Charge transfer with three strictly correlated electrons on 8 sites of a triangular lattice

A finite lattice model has three electrons, at most two per site. Along two unit vectors at 60°, the sites are A (1,0), B (2,0), C (1,1), D (2,1), E (3,1), F (0,2), G (1,2), H (2,2):

  A B
   C D E
  F G H

The Coulomb pair energy 36/r is rounded to w = 36, 21, 18, 14 at squared distances r² = 1, 3, 4, 7. A pair on one site has w = 110. For 0 ≤ x ≤ 0.7 the mean occupations are ρ = A x, B 0.4, C 0.7 − x, D 0.6, E x, F 0.3, G 0.7 − x, H 0.3. A plan is a mixture of configurations (lists of occupied sites) with these means, and V(x) is the least mean repulsion of any plan.

The pair energies are
    A   B   C   D   E   F   G   H
A 110  36  36  21  14  21  18  14
B     110  36  36  21  18  21  18
C         110  36  18  36  36  21
D             110  36  21  36  36
E                 110  14  21  36
F                     110  36  18
G                         110  36
H                             110

Lower bounds. For a potential u on the sites, let c be the least of repulsion minus summed u over the 112 configurations. Averaging over a plan gives V(x) ≥ c + Σ u_i ρ_i(x), a line of slope u_A + u_E − u_C − u_G. Each u below is optimal at the stated x, and a configuration that attains c is in brackets.
1. At x = 0, u = (3, 18, 36, 33, 0, 15, 30, 12) has c = 75 − 66 = 9 (ADG) and Σuρ = 81.3 − 63x, so V ≥ 90.3 − 63x.
2. At x = 0.7, u = (15, 25, 22, 28, 8, 0, 10, 8) has c = 68 − 48 = 20 (ABH) and Σuρ = 51.6 − 9x, so V ≥ 71.6 − 9x.
3. Lines 1 and 2 cross at x ≈ 0.35, where u = (0, 12, 24, 30, 6, 3, 15, 9) has c = 63 − 33 = 30 (ADF) and Σuρ = 53.7 − 33x, so V ≥ 83.7 − 33x.
4. Lines 1 and 3 cross at x = 0.22, where u = (0, 18, 33, 36, 3, 12, 30, 15) has c = 75 − 66 = 9 (ADG) and Σuρ = 81 − 60x, so V ≥ 90 − 60x.
5. Lines 2 and 3 cross at x ≈ 0.50, where u = (3, 13, 22, 28, 8, 0, 10, 8) has c = 71 − 39 = 32 (ADE) and Σuρ = 46.8 − 21x, so V ≥ 78.8 − 21x.
6. Lines 3 and 5 cross at x ≈ 0.41, where u = (0, 10, 22, 28, 6, 1, 13, 9) has c = 63 − 29 = 34 (ADF) and Σuρ = 48.3 − 29x, so V ≥ 82.3 − 29x.
7. Lines 5 and 6 cross at x ≈ 0.44, where u = (1, 11, 21, 27, 7, 0, 10, 8) has c = 63 − 28 = 35 (ADF) and Σuρ = 44.7 − 23x, so V ≥ 79.7 − 23x.

Upper bounds. At both ends, and wherever the highest line changes, a plan attains it:
x = 0: 0.6 CDG + 0.3 BFH + 0.1 BCG costs 0.6·108 + 0.3·54 + 0.1·93 = 90.3.
Lines 1 and 4, x = 0.3/3 = 0.1: 0.4 CDG + 0.2 BFH + 0.1 ADG + 0.1 BCH + 0.1 BDF + 0.1 CEG costs 0.4·108 + 0.2·54 + 0.1·75 + 0.1·75 + 0.1·75 + 0.1·75 = 84.
Lines 4 and 3, x = 6.3/27 = 7/30: 7/30 ADG + 7/30 BDF + 7/30 CEG + 2/15 CDH + 0.1 BCH + 1/15 BFH costs (7/30)·75 + (7/30)·75 + (7/30)·75 + (2/15)·93 + 0.1·75 + (1/15)·54 = 76.
Lines 3 and 6, x = 1.4/4 = 0.35: 0.25 ADG + 0.25 CDE + 0.2 BFH + 0.1 ADF + 0.1 BCH + 0.1 BEG costs 0.25·75 + 0.25·90 + 0.2·54 + 0.1·63 + 0.1·75 + 0.1·63 = 72.15.
Lines 6 and 7, x = 2.6/6 = 13/30: 4/15 ADF + 4/15 BEG + 1/6 ADH + 1/6 CDE + 0.1 BCH + 1/30 BFH costs (4/15)·63 + (4/15)·63 + (1/6)·71 + (1/6)·90 + 0.1·75 + (1/30)·54 = 1046/15.
Lines 7 and 5, x = 0.9/2 = 0.45: 0.25 ADF + 0.25 BEG + 0.2 ADH + 0.15 CDE + 0.1 BCH + 0.05 BEF costs 0.25·63 + 0.25·63 + 0.2·71 + 0.15·90 + 0.1·75 + 0.05·53 = 69.35.
Lines 5 and 2, x = 7.2/12 = 0.6: 0.3 ADE + 0.2 ADH + 0.2 BEF + 0.1 ADF + 0.1 BCH + 0.1 BEG costs 0.3·71 + 0.2·71 + 0.2·53 + 0.1·63 + 0.1·75 + 0.1·63 = 66.2.
x = 0.7: 0.4 ADE + 0.3 BEF + 0.2 ADH + 0.1 ABH costs 0.4·71 + 0.3·53 + 0.2·71 + 0.1·68 = 65.3.
Mixing neighbouring plans attains it in between, so V is exact throughout. Its greatest sag below its end-to-end chord is 5.97, and relative to that the largest gap was 63% with 2 lines, 19% with 3 or 4, 3.9% with 5 and 0.42% with 6.

At a kink two potentials are optimal, so their difference stops a combination of counts n from fluctuating:
x | slope | in every optimal plan
0.1 | −63 → −60 | 2n(DEH) + n(BG) = 3
7/30 | −60 → −33 | 3n(E) + 2n(A) − n(CF) − 3n(G) = −1
0.35 | −33 → −29 | n(AEH) = 1
13/30 | −29 → −23 | n(ABE) − n(G) = 1
0.45 | −23 → −21 | 2n(AB) + n(CDE) = 3
0.6 | −21 → −9 | n(AB) = 1
For any bias b between −60 and −33, V(x) − bx is least at x = 7/30.